Intermediate Hamiltonians for a Coulomb potential with a Gaussian core

In the continuum in three dimensions, H = −½∇² + V(r) in atomic units, with V(r) = −1/r + 2e^(−0.25r²). Bound the lowest level E with ℓ = 0 and with ℓ = 1, by splitting off a solvable Coulomb Hamiltonian H₀ and projecting the rest on N functions. Errors, in brackets, are relative to the binding energy.

Bounds are rounded outwards (lower ones down, upper ones up), and the Sturmians' κ and Z in the safe direction. Errors come from the printed numbers.

Write H = H₀ + W with W > 0. By Cauchy–Schwarz, W ≥ Σ|i⟩(B⁻¹)ᵢⱼ⟨j| for any N functions, where Bᵢⱼ = ⟨i|1/W|j⟩. Bazley takes H₀'s lowest eigenstates, so the levels are bounded below by those of an N×N matrix, but capped at the first level of H₀ that is left out. Ritz's upper bound uses ⟨i|W|j⟩ in place of B⁻¹. Integrals and eigenvalues are enclosed in interval arithmetic, and errors are measured from the middle of a validated node count's interval. The tables give that matrix's lowest eigenvalue, the cap, and the resulting bounds.

For ℓ = 0, −0.1188745 < E < −0.1188744, and the next level is between −0.0533025 and −0.0533024. The base potential −1.05/r leaves W = 0.05/r + 2e^(−0.25r²). H₀'s levels begin −0.55125, −441/3200 and −49/800, and its first two reduced radial functions are r e^(−21r/20) and (1 − 21r/40)r e^(−21r/40). In the first, ⟨1/W⟩ ≈ 1.72851, whose inverse 0.578533 replaces ⟨W⟩ ≈ 1.28273. For N = 2, with normalized functions, B ≈ [[1.72851, −5.06187], [−5.06187, 93.0362]] and B⁻¹ ≈ [[0.688181, 0.0374422], [0.0374422, 0.0127856]].
N | matrix's lowest | cap | lower | Ritz | lower, next level
1 | 0.0273 | −441/3200 | −0.138 (16%) | 0.732 (716%) | −0.1379 (159%)
2 | −0.1303 | −49/800 | −0.131 (10%) | −0.106 (11%) | −0.0613 (15%)
3 | −0.13002 | −441/12800 | −0.131 (10%) | −0.1107 (6.9%) | −0.0574 (7.7%)
4 | −0.1299 | −0.02205 | −0.130 (9.4%) | −0.1116 (6.1%) | −0.0572 (7.3%)
6 | −0.1299 | −9/800 | −0.130 (9.4%) | −0.1121 (5.7%) | −0.0571 (7.1%)
The cap sets the lower bound on E at N = 1.

The deeper base −2.2/r, tuned for N = 6, has the levels −2.42, −0.605 and −121/450. In its lowest state, ⟨1/W⟩ ≈ 0.2796048, whose inverse 3.57648 replaces ⟨W⟩ ≈ 4.37881. For N = 2, with normalized functions, B ≈ [[0.2796048, −0.09463753], [−0.09463753, 1.560565]] and B⁻¹ ≈ [[3.65142, 0.221434], [0.221434, 0.654222]].
N | matrix's lowest | cap | lower | Ritz | lower, next level
1 | 1.156 | −0.605 | −0.605 (409%) | 1.96 (1750%) | −0.605 (1040%)
2 | 0.0091 | −121/450 | −0.269 (126%) | 0.237 (299%) | −0.269 (405%)
3 | −0.118530 | −0.15125 | −0.152 (28%) | −0.1163 (2.2%) | −0.1513 (184%)
4 | −0.119033 | −0.0968 | −0.11904 (0.14%) | −0.11866 (0.18%) | −0.0968 (82%)
6 | −0.119025 | −121/2450 | −0.11903 (0.13%) | −0.11871 (0.14%) | −0.053359 (0.11%)
The cap sets the lower bound on E at N = 1, 2 and 3.

Bound Coulomb states are not complete, but the Sturmians Sₙ, which are r e^(−κr) times Laguerre polynomials orthonormal in the weight 1/r, are. With a base −Z/r, they make H₀ + ½κ² diagonal, with entries κ(n + 1) − Z for n = 0, 1, …. Projecting W on Sₙ/r then proves E ≥ −½κ² if that diagonal plus B⁻¹ is positive, and no omitted entry is negative. Any Z ≥ 1 keeps W positive, and Z is taken about as large as the omitted entries allow. The Ritz column uses its own κ, at which −½κ² is its result. For N = 1, κ = 0.532 and Z = 1.05 give the entries −0.518 and 0.014, and B⁻¹ ≈ 0.520665 lifts the first to 0.0027. For N = 2, κ = 0.4932 and Z = 1.47 give the entries −0.9768, −0.4836 and 0.0096. Then B ≈ [[0.796373, −0.357699], [−0.357699, 1.50408]], and the sum [[0.429066, 0.334342], [0.334342, 0.260771]] has determinant 0.00010.
N | κ | Z | lower | Sturmian Ritz | time
1 | 0.532 | 1.05 | −0.142 (19%) | −0.039 (67%) | 0.2 s
2 | 0.4932 | 1.47 | −0.1217 (2.4%) | −0.104 (13%) | 0.4 s
3 | 0.4887 | 1.95 | −0.11942 (0.46%) | −0.1163 (2.2%) | 0.7 s
4 | 0.48814 | 2.4 | −0.11915 (0.23%) | −0.11841 (0.39%) | 1 s
6 | 0.48773 | 3.4 | −0.118941 (0.056%) | −0.11857 (0.26%) | 1.6 s
From below, six Sturmians beat the best result with six bound states.

For ℓ = 1, −0.0888471 < E < −0.0888470, and the next level is between −0.04325 and −0.04324. With the base −1.05/r, H₀'s levels begin −441/3200, −49/800 and −441/12800, and its first two reduced radial functions are r²e^(−21r/40) and (1 − 7r/40)r²e^(−7r/20). In the first, ⟨1/W⟩ ≈ 63.0787, whose inverse 0.0158532 replaces ⟨W⟩ ≈ 0.165397. For N = 2, with normalized functions, B ≈ [[63.0787, −46.1854], [−46.1854, 232.723]] and B⁻¹ ≈ [[0.0185484, 0.00368106], [0.00368106, 0.00502748]].
N | matrix's lowest | cap | lower | Ritz | lower, next level
1 | −0.12196 | −49/800 | −0.1220 (37%) | 0.028 (132%) | −0.0613 (42%)
2 | −0.11948 | −441/12800 | −0.1195 (35%) | −0.0782 (12%) | −0.0561 (30%)
3 | −0.11846 | −0.02205 | −0.1185 (33%) | −0.0803 (9.6%) | −0.0555 (28%)
4 | −0.11794 | −49/3200 | −0.1180 (33%) | −0.0811 (8.7%) | −0.0553 (28%)
6 | −0.11745 | −441/51200 | −0.1175 (32%) | −0.0818 (7.9%) | −0.0550 (27%)

The deeper base −3.3/r, tuned for N = 6, has the levels −1.36125, −0.605 and −0.3403125. In its lowest state, ⟨1/W⟩ ≈ 0.417867, whose inverse 2.39311 replaces ⟨W⟩ ≈ 3.05229. For N = 2, with normalized functions, B ≈ [[0.41786693, −0.21433883], [−0.21433883, 1.5115123]] and B⁻¹ ≈ [[2.58083, 0.365972], [0.365972, 0.713485]].
N | matrix's lowest | cap | lower | Ritz | lower, next level
1 | 1.032 | −0.605 | −0.605 (581%) | 1.70 (2010%) | −0.605 (1300%)
2 | −0.00123 | −0.3403125 | −0.341 (284%) | 0.104 (217%) | −0.341 (689%)
3 | −0.08581 | −0.2178 | −0.218 (145%) | −0.0838 (5.7%) | −0.218 (404%)
4 | −0.0888606 | −0.15125 | −0.1513 (70%) | −0.08863 (0.24%) | −0.152 (251%)
6 | −0.0888889 | −0.0850781 | −0.088889 (0.047%) | −0.088758 (0.10%) | −0.0851 (97%)
The cap sets the lower bound on E at N = 1, 2, 3 and 4.

With Sturmians, the entries are κ(n + 2) − Z. For N = 1, κ = 0.4272 and Z = 1.28 give the entries −0.4256 and 0.0016, and B⁻¹ ≈ 0.425687 lifts the first to 0.000087. For N = 2, κ = 0.4229 and Z = 1.69 give the entries −0.8442, −0.4213 and 0.0016. Then B ≈ [[1.109484, −0.3056029], [−0.3056029, 1.123116]], and the sum [[0.130147, 0.265122], [0.265122, 0.541220]] has determinant 0.00015.
N | κ | Z | lower | Sturmian Ritz | time
1 | 0.4272 | 1.28 | −0.0913 (2.8%) | −0.0651 (27%) | 0.2 s
2 | 0.4229 | 1.69 | −0.08943 (0.66%) | −0.0875 (1.5%) | 0.5 s
3 | 0.42224 | 2.1 | −0.08915 (0.34%) | −0.08836 (0.55%) | 0.7 s
4 | 0.42192 | 2.5 | −0.08901 (0.18%) | −0.08836 (0.55%) | 1.1 s
6 | 0.421624 | 3.3 | −0.088884 (0.042%) | −0.08866 (0.21%) | 1.7 s
From below, six Sturmians beat the best result with six bound states.